Sharing out the kinetic energy in H₅⁴⁺ as a trigonal umbrella

Nucleus 1 (charge 1) is at (0,0,0); nuclei 2–4 (charge 1) are at height z = −1.5, 1.5 from the z axis, at azimuths 0°, 120° and 240°; nucleus 5 (charge 1) is at (0,0,1.5). They are held fixed. An electron in ℝ³, at distances r₁, …, r₅ from them, has H = −½Δ − 1/r₁ − … − 1/r₅ in atomic units. How well do fragments of fewer than 5 nuclei bound its ground energy E from below?

Bounds are rounded outwards (lower ones down, upper ones up). Gaps, and the percentages of them closed, come from the printed bounds.

The point group C₃v makes the sites within {2–4} equivalent. The distances are
site | to 1 | to 2 | to 3 | to 4 | to 5
1 | 0 | 2.12 | 2.12 | 2.12 | 1.5
2 | 2.12 | 0 | 2.60 | 2.60 | 3.35
5 | 1.5 | 3.35 | 3.35 | 3.35 | 0

If H is an average of Hamiltonians with charges on fewer sites, E is at least the average of their ground energies, since H's ground state is a trial state for each of these fragments. If each fragment's weight is shared among its images under C₃v, it's enough to match the total charges 1 on {1}, 3 on {2–4} and 1 on {5}. Single atoms do best with charge 5 each and the weights 1/5, 3/5 and 1/5, which gives E ≥ −12.5. For more sites, a search with linear programs picks weights, and charges in steps of 0.5. Pairs are certified in spheroidal coordinates, larger fragments by Birman–Schwinger.

With nearest-neighbour pairs:
−½Δ − 1/r₁ − 4/r₂ (sites 2.12 apart) ≥ −8.472, weight 1/4
−½Δ − 1.5/r₁ − 4/r₂ ≥ −8.709, weight 1/2
−½Δ − 4/r₅ ≥ −8, weight 1/4
The charges add up: (1/4)(1) + (1/2)(1.5) = 1 on {1}; (1/4)(4) + (1/2)(4) = 3 on {2–4}; (1/4)(4) = 1 on {5}. So E ≥ −(1/4)(8.472) − (1/2)(8.709) − (1/4)(8) ≥ −8.473.

With all pairs:
−½Δ − 2.5/r₁ − 2.5/r₂ (sites 2.12 apart) ≥ −4.428, weight 2/5
−½Δ − 2.5/r₂ − 2.5/r₃ (sites 2.60 apart) ≥ −4.139, weight 1/5
−½Δ − 2.5/r₂ − 2.5/r₅ (sites 3.35 apart) ≥ −3.883, weight 2/5
The charges add up: (2/5)(2.5) = 1 on {1}; (2/5)(2.5) + (1/5)(5) + (2/5)(2.5) = 3 on {2–4}; (2/5)(2.5) = 1 on {5}. So E ≥ −(2/5)(4.428) − (1/5)(4.139) − (2/5)(3.883) ≥ −4.153.

With triples:
−½Δ − 1.5/r₁ − 1.5/r₂ − 1.5/r₃ (sites 2.12, 2.12, 2.60 apart) ≥ −2.760, weight 1/12
−½Δ − 2/r₁ − 2/r₂ − 2/r₃ ≥ −4.092, weight 1/4
−½Δ − 1.5/r₁ − 2/r₂ − 1.5/r₅ (sites 2.12, 1.5, 3.35 apart) ≥ −3.293, weight 1/4
−½Δ − 1.5/r₂ − 1.5/r₃ − 1.5/r₅ (sites 2.60, 3.35, 3.35 apart) ≥ −2.296, weight 5/12
The charges add up: (1/12)(1.5) + (1/4)(2) + (1/4)(1.5) = 1 on {1}; (1/12)(3) + (1/4)(4) + (1/4)(2) + (5/12)(3) = 3 on {2–4}; (1/4)(1.5) + (5/12)(1.5) = 1 on {5}. So E ≥ −(1/12)(2.760) − (1/4)(4.092) − (1/4)(3.293) − (5/12)(2.296) ≥ −3.033.

With quadruples:
−½Δ − 1/r₁ − 1/r₂ − 1/r₃ − 1/r₄ (sites 2.12, 2.12, 2.12, 2.60, 2.60, 2.60 apart) ≥ −2.100, weight 1/3
−½Δ − 1/r₁ − 1.5/r₂ − 1.5/r₃ − 1.5/r₅ (sites 2.12, 2.12, 1.5, 2.60, 3.35, 3.35 apart) ≥ −3.018, weight 2/3
The charges add up: (1/3)(1) + (2/3)(1) = 1 on {1}; (1/3)(3) + (2/3)(3) = 3 on {2–4}; (2/3)(1.5) = 1 on {5}. So E ≥ −(1/3)(2.100) − (2/3)(3.018) ≥ −2.712.

All 5 nuclei together, with 15 Sturmian shells each, give −2.5742 ≤ E ≤ −2.5718 in 2.3 s. Gaps are measured from −2.5718.
fragments | site sets tried | lower | gap/(−E) | previous gap closed | added time
atoms | 3 | −12.5 | 386% | – | –
nearest-neighbour pairs | 2 | −8.473 | 229% | 41% | 0.3 s
all pairs | 4 | −4.153 | 61% | 73% | 0.3 s
triples | 4 | −3.033 | 18% | 71% | 20 s
quadruples | 3 | −2.712 | 5.5% | 70% | 13 s

By weight, the chosen pairs are 2.71 apart, against 2.57 over all 10 pairs. Searching again without one pair and its equivalents takes −4.153 to −5.274 for {2,3}, −4.533 for {1,2} and −4.533 for {2,5}. The pair bound lets each fragment choose its own state, with these uncertified moments:
state | ⟨−½Δ⟩ | ⟨1/r⟩ at 1 | ⟨1/r⟩ at 2–4 | ⟨1/r⟩ at 5
{1,2}, charges 2.5, 2.5 | 2.79 | 1.44 | 1.44 | –
{2,3}, charges 2.5, 2.5 | 2.92 | – | 1.41 | –
{2,5}, charges 2.5, 2.5 | 3.06 | – | 1.39 | 1.39
all 5 | 0.68 | 1.07 | 0.534 | 0.586
On average they pay 2.92 of kinetic energy for 7.07 of attraction, where the real state pays 0.68 for 3.3.

The nuclei repel by at least 4.130, so the −4.153 from all pairs, unlike the atoms' bound, puts this geometry above −0.5, the energy of hydrogen and 4 distant bare nuclei.